Is there a gap in a qubit chain with the move 011 ↔ 110?

Each site of an infinite chain has the states |0⟩, |1⟩, and H = Σhᵢ, where hᵢ acts on 3 consecutive sites as P₁ + P₂, with orthogonal projectors on
P₁: 2|011⟩ − 3|110⟩
P₂: the span of |001⟩, |101⟩
Bound Δ, the infimum of the positive spectrum over all finite defects and domain walls between zero-energy states.

All bounds are rounded outwards (lower ones down, upper ones up). The percentage width comes from the printed bounds, as does the percentage after “at least”, which is rounded down.

The moves conserve the count N(1). Up to period 3, the repeating patterns on which no term acts are 0 and 1.

Upper bounds. H maps a finite defect in such patterns only to other shapes and positions of it, and any positive level among these is at least Δ (z is the Bloch phase per step, tried at ±1). A search of hundreds of defects for low levels gave these examples:
- …111 0 111… only hops, in steps of 2. On it 13H = 26 − 6z − 6z⁻¹. At z = 1 this is 14/13.
- …000 1 000… cannot move. On it H = 1.
- …111 000… reaches more than 1000 shapes. Keeping 3, 10, 40, 200, 1000 of them, always adding the narrowest neighbour (widths up to 4, 7, 10, 13, 17), and minimizing ⟨H²⟩/⟨H⟩, which ignores zero modes, gives Δ ≤ 0.606, 0.57982, 0.579435, 0.579428, 0.579428.

On 4 sites, h₁+h₂ splits the strings on which it acts into connected classes:
0001 (and 4 more with this spectrum): 1
0011 0110 1100: [[17,−6,0], [−6,13,−6], [0,−6,9]]/13, characteristic polynomial (x − 1)(169x² − 338x + 81), eigenvalues (13 − 2√22)/13, 1, (13 + 2√22)/13
0111 1101: [[4,−6], [−6,22]]/13, characteristic polynomial 13x² − 26x + 4, eigenvalues (13 − 3√13)/13, (13 + 3√13)/13
1011 1110: [[17,−6], [−6,9]]/13, characteristic polynomial 13x² − 26x + 9, eigenvalues (13 − 2√13)/13, (13 + 2√13)/13

On 5 sites, h₁+h₂+h₃ has these classes:
00001 (and 7 more with this spectrum): 1
00011 00110 01100 11000: [[17,−6,0,0], [−6,26,−6,0], [0,−6,13,−6], [0,0,−6,9]]/13, characteristic polynomial (x − 1)(169x³ − 676x² + 721x − 162), eigenvalues 0.306, 1, 1.32, 2.37
00101 (and 1 more with this spectrum): 2
00111 01101 11001: [[17,−6,0], [−6,26,−6], [0,−6,22]]/13, eigenvalues 1, 20/13, 32/13
01011 01110 11010: [[17,−6,0], [−6,13,−6], [0,−6,22]]/13, eigenvalues 7/13, 19/13, 2
01111 11011 11110: [[4,−6,0], [−6,26,−6], [0,−6,9]]/13, characteristic polynomial 169x³ − 507x² + 302x − 36, eigenvalues 0.160, 0.593, 2.25
10011 10110 11100: [[17,−6,0], [−6,26,−6], [0,−6,9]]/13, characteristic polynomial 169x³ − 676x² + 757x − 234, eigenvalues 0.517, 1.15, 2.34
10111 11101: [[17,−6], [−6,22]]/13, eigenvalues 1, 2

A short certificate, checked exactly, is M = 0.06{h₁,h₂} + 0.65{h₂,h₃} + 0.29{h₃,h₄} + 0.44{h₁,h₃} + 0.56{h₂,h₄} + {h₁,h₄} + ΣᵢΣ_P aᵢ(P) Pᵢ ≥ 0, where h = ΣP:
projector | a₁, a₂, a₃, a₄ | 1 − Σa
P₁ | 0.05, 0.11, 0.26, 0.15 | 0.43
P₂ | 0.09, 0.39, 0.08, 0.01 | 0.43
The anticommutators have total weight 1 at each distance up to 3, as in H², and farther terms commute and have products ≥ 0. So the translates of M add up to at most H² − 0.43H, and Δ ≥ 0.43.

Lower bounds. Let εₘ be the least nonzero level of m consecutive terms with open ends. Terms more than 2 apart commute, so their products are ≥ 0, and ‖h‖ ≤ 1. Squaring the block and adding its translates, as Knabe did, then gives Δ ≥ (mεₘ − 2²)/(m − 2), which no length below makes positive. More flexibly, a semidefinite program makes Σᵢⱼhᵢhⱼ/(m − |i − j|) − γΣhᵢ/m + Y⊗1 − 1⊗Y ≥ 0 on the block, where Y acts on the excited states of m − 1 terms, within each class of strings that they connect. Over all translates Y cancels and only distant products are missing, so H² ≥ γH and Δ ≥ γ.
m | largest matrix | εₘ ≥ | in the class of | unknowns in Y | γ | seconds
3 | 4 | 0.1597 | 01111 | 17 | 0.503 | 0.04
4 | 6 | 0.1807 | 011111 | 47 | 0.556 | 0.1
5 | 10 | 0.1800 | 0111111 | 124 | 0.5742 | 0.2
6 | 15 | 0.1817 | 01111111 | 327 | 0.5779 | 0.4
7 | 21 | 0.1816 | 011111111 | 874 | 0.57911 | 0.8
8 | 35 | 0.1818 | 0111111111 | 2375 | 0.579340 | 4
9 | 56 | 0.1818 | 01111111111 | – | not run | 0.2

What mattered at m = 7. Each version of that inequality is limited by a worst block state (uncertified), whose products at distance 0, 1, … add up to about the best γ, in units of its energy. With Y = 0 it has 55, 38, 5, 2, <1, <1, <1% of its energy on successive terms, whereas Y forces equal shares.
version | % of its energy in the leading parts of h | products by distance | γ
Y = 0 | P₁: 60, P₂: 40 | 1.0000, −0.7621, −0.2285, ≈0, ≈0, ≈0, ≈0 | 0.00941
no products beyond distance 2 | P₁: 86, P₂: 14 | 1.000, −0.445, −0.044 | 0.510
full | P₁: 89, P₂: 11 | 1.000, −0.418, −0.063, 0.047, 0.009, 0.003, 0.001 | 0.57911

So 0.579340 ≤ Δ ≤ 0.579428, a width of 0.015% of the upper bound. The level ε₉ ≤ 0.1819, with 55, 38, 4, 3, <1, <1, ≈0, ≈0, ≈0% of its energy on successive terms, lies at least 68% below Δ: the ends put it inside the bulk gap.